Ground-state bootstrap of coupled anharmonic modes

On the whole of ℝ², with ħ = 1, H = ½(p_x² + p_y²) + V and
  V = 0.5x² + 0.1x⁴ − y² + 0.25y⁴ − 0.25xy².
Bound the ground energy E₀ on both sides.

Bounds, including derived ones, are rounded outwards (lower ones down, upper ones up). Widths, growth factors and percentages come from the printed numbers.

The ground state is invariant under y → −y. The partial derivatives of V are
  V_x = 0.4x³ − 0.25y² + x
  V_y = y³ − 0.5xy − 2y
Stationarity, ⟨[H, O]⟩ = 0, gives
  O = xp_x: ⟨p_x²⟩ = 0.4⟨x⁴⟩ − 0.25⟨xy²⟩ + ⟨x²⟩
  O = yp_y: ⟨p_y²⟩ = ⟨y⁴⟩ − 0.5⟨xy²⟩ − 2⟨y²⟩
  O = p_x: 0.4⟨x³⟩ − 0.25⟨y²⟩ + ⟨x⟩ = 0
So E₀ = ⟨ε⟩, with ε = 0.3x⁴ + 0.75y⁴ − 0.625xy² + x² − 2y².

Every state has ⟨O†O⟩ ≥ 0, and the ground state also has ⟨O†[H, O]⟩ ≥ 0, as O cannot lower its energy. For O = ∂_x + W, with a polynomial W, these are ⟨P⟩ ≥ 0 and ⟨N⟩ ≥ 0, where
  P = xV_x + W² − W_x, N = ½V_xx − 2WV_x + 0.5|∇W|², and likewise in the other variables.

From below:
  O = ∂_x + 1.1x + 0.1x² − 0.2y²: P₁ = 0.41x⁴ − 0.04x²y² + 0.04y⁴ + 0.22x³ − 0.69xy² + 2.21x² − 0.2x − 1.1
  O = ∂_y + 0.2y: P₂ = y⁴ − 0.5xy² − 1.96y² − 0.2
  ε − 0.5P₁ − 0.5P₂ = 0.095x⁴ + 0.02x²y² + 0.23y⁴ − 0.11x³ − 0.03xy² − 0.105x² − 1.02y² + 0.1x + 0.65
This equals −0.55 + vᵀGv, where the positive pivots of G's Gaussian elimination show that it is a sum of squares:
  v = (y², x², x, 1), G = [0.23, 0.01, −0.015, −0.51; 0.01, 0.095, −0.055, −0.08; −0.015, −0.055, 0.055, 0.05; −0.51, −0.08, 0.05, 1.2], pivots ≈ 0.23, 0.095, 0.023, 0.022
Hence E₀ ≥ −0.55.

From above:
  O = ∂_x + 1.4x: N₃ = −1.12x⁴ + 0.7xy² − 2.2x² + 1.48
  O = ∂_y + 1.1y: N₄ = −2.2y⁴ + 1.1xy² + 5.9y² − 0.25x − 0.395
  −ε − 0.375N₃ − 0.343N₄ − 0.055V_x = 0.12x⁴ + 0.0046y⁴ − 0.022x³ − 0.0148xy² − 0.175x² − 0.00995y² + 0.03075x − 0.419515
This equals −0.51 + vᵀGv:
  v = (y², x², x, 1), G = [0.0046, 0, −0.0074, −0.004975; 0, 0.12, −0.011, −0.095; −0.0074, −0.011, 0.015, 0.015375; −0.004975, −0.095, 0.015375, 0.090485], pivots ≈ 0.0046, 0.12, 0.0021, 0.0090
Hence E₀ ≤ 0.51.

Give weight 1 to x and y and weight 2 to each momentum. Both conditions, for all O up to a total weight, and stationarity, for products of two such O, form a semidefinite program in the moments. Its least and greatest ⟨H⟩ bound E₀, and its duals are checked exactly. The width between the bounds is relative to the zero-point energy, E₀ − min V ≈ 1.35.

constraints | free moments | lower | upper | width | seconds
⟨V⟩ with position moments only | 8 | −1.1345 | none | — | 0.02
weight 2, without ⟨O†[H, O]⟩ ≥ 0 | 7 | −0.51 | none | — | 0.04
weight 2 (8 operators) | 10 | −0.51 | 0.49 | 0.74 | 0.05
weight 3 (16 operators) | 20 | 0.158 | 0.40 | 0.18 | 0.08
weight 4 (30 operators) | 30 | 0.21205 | 0.293 | 0.060 | 0.2
weight 5 (50 operators) | 48 | 0.212917 | 0.21383 | 6.8×10⁻⁴ | 0.8
weight 6 (80 operators) | 65 | 0.21293647 | 0.21293737 | 6.7×10⁻⁷ | 4
weight 7 (120 operators) | 93 | 0.21293678 | 0.21293679 | 7.4×10⁻⁹ | 15

Trial states give E₀ ≤ 0.227 (Hartree product) and E₀ ≤ 0.21293680 (44 oscillator states a variable). The bootstrap's upper bound passes the first at weight 5.

With constraints left out at weight 5, each bound's distance from the opposite end of the best interval, [0.21293678, 0.21293679], grows by the factor in brackets:

restriction | lower | upper
no product of two momenta | 0.2117 (×62) | 0.290 (×86)
⟨O†O⟩ only without momenta | 0.2111 (×93) | 0.238 (×28)
⟨O†O⟩ only to weight 4 | 0.21276 (×8.9) | 0.225 (×14)
no O of weight 5 acts on x | 0.212900 (×1.9) | 0.226 (×15)
no O of weight 5 acts on y | 0.21232 (×31) | 0.289 (×85)

The same constraints bound other means. The further columns are uncertified.

mean of | certified at weight 5 | a loose optimum at weight 2, without ⟨O†[H, O]⟩ ≥ 0 | Hartree product state
x | [0.22174, 0.22206] | 0.35 | 0.22
x² | [0.46733, 0.46747] | 0.56 | 0.46
y² | [1.3251, 1.3270] | 2.23 | 1.30
x²y² | [0.6711, 0.6723] | 1.25 | 0.59
x⁴ | [0.61515, 0.61548] | 0.53 | 0.59
p_x² | [0.61266, 0.61270] | 0.58 | 0.62

O = y + 0.06xy − 0.08y³ has zero mean, ⟨O[H, O]⟩ ≤ 0.2873 and ⟨O²⟩ ≥ 0.9077, so E₁ − E₀ ≤ 0.317 (diagonalization gives 0.300). The variance of y is at least 1.325, so the dipole sum rule makes its polarizability at least 4 × 1.325² ≥ 7.022. A Gaussian with variances 0.41 and 0.81, centred at (0.14, 0), gives E₀ ≤ 0.384, above the best upper bound by 13% of the zero-point energy.